Supersymmetric fermions on a graph of six sites and six bonds

Spinless fermions may not occupy both ends of a bond, and the bonds are 1–2, 2–3, 2–4, 4–5, 4–6, 5–6. Pᵢ projects on the states with all neighbours of i empty, and H = Σᵢ λᵢ²Pᵢ + Σ λᵢλⱼ(Pᵢc†ᵢcⱼPⱼ + h.c.), the second sum over bonds. Find the lowest eigenvalue E₀, and the particle numbers N at which it occurs, for
  (a) λ = (1, 2, 1, 2, 2, 2)
  (b) λ = (3, 1, 3, 3, 1, 1)
  (c) λ = (3, 2, 3, 3, 2, 2)
  (d) λ = (1, 1, 1, 1, 1, 1)

(a) Q = Σ λᵢcᵢPᵢ has Q² = 0 and QQ† + Q†Q = H. So H ≥ 0, and Q pairs every state of positive energy with one of the other parity. Counting configurations by N gives Witten's index 1 − 6 + 9 − 3 = 1, so E₀ = 0. With kets listing the occupied sites, created in ascending order, Q|i⟩ = λᵢ|∅⟩ and
  Q|13⟩ = −|1⟩ + |3⟩; Q|14⟩ = −2|1⟩ + |4⟩; Q|15⟩ = −2|1⟩ + |5⟩; Q|16⟩ = −2|1⟩ + |6⟩; Q|25⟩ = −2|2⟩ + 2|5⟩; Q|26⟩ = −2|2⟩ + 2|6⟩; Q|34⟩ = −2|3⟩ + |4⟩; Q|35⟩ = −2|3⟩ + |5⟩; Q|36⟩ = −2|3⟩ + |6⟩
  Q|134⟩ = 2|13⟩ − |14⟩ + |34⟩; Q|135⟩ = 2|13⟩ − |15⟩ + |35⟩; Q|136⟩ = 2|13⟩ − |16⟩ + |36⟩
On N = 1 to 3, Q has the ranks 1, 5, 3, whatever the λ, as rescaling each ket by the product of its λᵢ shows. A sector has as many zero-energy states as configurations, minus the ranks of Q into it and out of it. At N = 2 the number of zero-energy states is 9 − 5 − 3 = 1, namely −|15⟩ + |16⟩ + |25⟩ − |26⟩ − |35⟩ + |36⟩. On that state Q gives the coefficients 2 − 2 on |1⟩, −2 + 2 on |2⟩, 2 − 2 on |3⟩, −1 + 2 − 1 on |5⟩, 1 − 2 + 1 on |6⟩, and Q† gives 1 − 1 on |135⟩, −1 + 1 on |136⟩. All these sums vanish. So E₀ = 0, and it occurs only at N = 2.

(b) Now
  Q|13⟩ = −3|1⟩ + 3|3⟩; Q|14⟩ = −3|1⟩ + 3|4⟩; Q|15⟩ = −|1⟩ + 3|5⟩; Q|16⟩ = −|1⟩ + 3|6⟩; Q|25⟩ = −|2⟩ + |5⟩; Q|26⟩ = −|2⟩ + |6⟩; Q|34⟩ = −3|3⟩ + 3|4⟩; Q|35⟩ = −|3⟩ + 3|5⟩; Q|36⟩ = −|3⟩ + 3|6⟩
  Q|134⟩ = 3|13⟩ − 3|14⟩ + 3|34⟩; Q|135⟩ = |13⟩ − 3|15⟩ + 3|35⟩; Q|136⟩ = |13⟩ − 3|16⟩ + 3|36⟩
On N = 1 to 3, Q has the ranks 1, 5, 3. At N = 2 the number of zero-energy states is 9 − 5 − 3 = 1, namely −|15⟩ + |16⟩ + 6|25⟩ − 6|26⟩ − |35⟩ + |36⟩. On that state Q gives the coefficients 1 − 1 on |1⟩, −6 + 6 on |2⟩, 1 − 1 on |3⟩, −3 + 6 − 3 on |5⟩, 3 − 6 + 3 on |6⟩, and Q† gives 3 − 3 on |135⟩, −3 + 3 on |136⟩. All these sums vanish. So E₀ = 0, and it occurs only at N = 2.

(c) Now
  Q|13⟩ = −3|1⟩ + 3|3⟩; Q|14⟩ = −3|1⟩ + 3|4⟩; Q|15⟩ = −2|1⟩ + 3|5⟩; Q|16⟩ = −2|1⟩ + 3|6⟩; Q|25⟩ = −2|2⟩ + 2|5⟩; Q|26⟩ = −2|2⟩ + 2|6⟩; Q|34⟩ = −3|3⟩ + 3|4⟩; Q|35⟩ = −2|3⟩ + 3|5⟩; Q|36⟩ = −2|3⟩ + 3|6⟩
  Q|134⟩ = 3|13⟩ − 3|14⟩ + 3|34⟩; Q|135⟩ = 2|13⟩ − 3|15⟩ + 3|35⟩; Q|136⟩ = 2|13⟩ − 3|16⟩ + 3|36⟩
On N = 1 to 3, Q has the ranks 1, 5, 3. At N = 2 the number of zero-energy states is 9 − 5 − 3 = 1, namely −|15⟩ + |16⟩ + 3|25⟩ − 3|26⟩ − |35⟩ + |36⟩. On that state Q gives the coefficients 2 − 2 on |1⟩, −6 + 6 on |2⟩, 2 − 2 on |3⟩, −3 + 6 − 3 on |5⟩, 3 − 6 + 3 on |6⟩, and Q† gives 3 − 3 on |135⟩, −3 + 3 on |136⟩. All these sums vanish. So E₀ = 0, and it occurs only at N = 2.

(d) Now
  Q|13⟩ = −|1⟩ + |3⟩; Q|14⟩ = −|1⟩ + |4⟩; Q|15⟩ = −|1⟩ + |5⟩; Q|16⟩ = −|1⟩ + |6⟩; Q|25⟩ = −|2⟩ + |5⟩; Q|26⟩ = −|2⟩ + |6⟩; Q|34⟩ = −|3⟩ + |4⟩; Q|35⟩ = −|3⟩ + |5⟩; Q|36⟩ = −|3⟩ + |6⟩
  Q|134⟩ = |13⟩ − |14⟩ + |34⟩; Q|135⟩ = |13⟩ − |15⟩ + |35⟩; Q|136⟩ = |13⟩ − |16⟩ + |36⟩
On N = 1 to 3, Q has the ranks 1, 5, 3. At N = 2 the number of zero-energy states is 9 − 5 − 3 = 1, namely −|15⟩ + |16⟩ + 2|25⟩ − 2|26⟩ − |35⟩ + |36⟩. On that state Q gives the coefficients 1 − 1 on |1⟩, −2 + 2 on |2⟩, 1 − 1 on |3⟩, −1 + 2 − 1 on |5⟩, 1 − 2 + 1 on |6⟩, and Q† gives 1 − 1 on |135⟩, −1 + 1 on |136⟩. All these sums vanish. So E₀ = 0, and it occurs only at N = 2.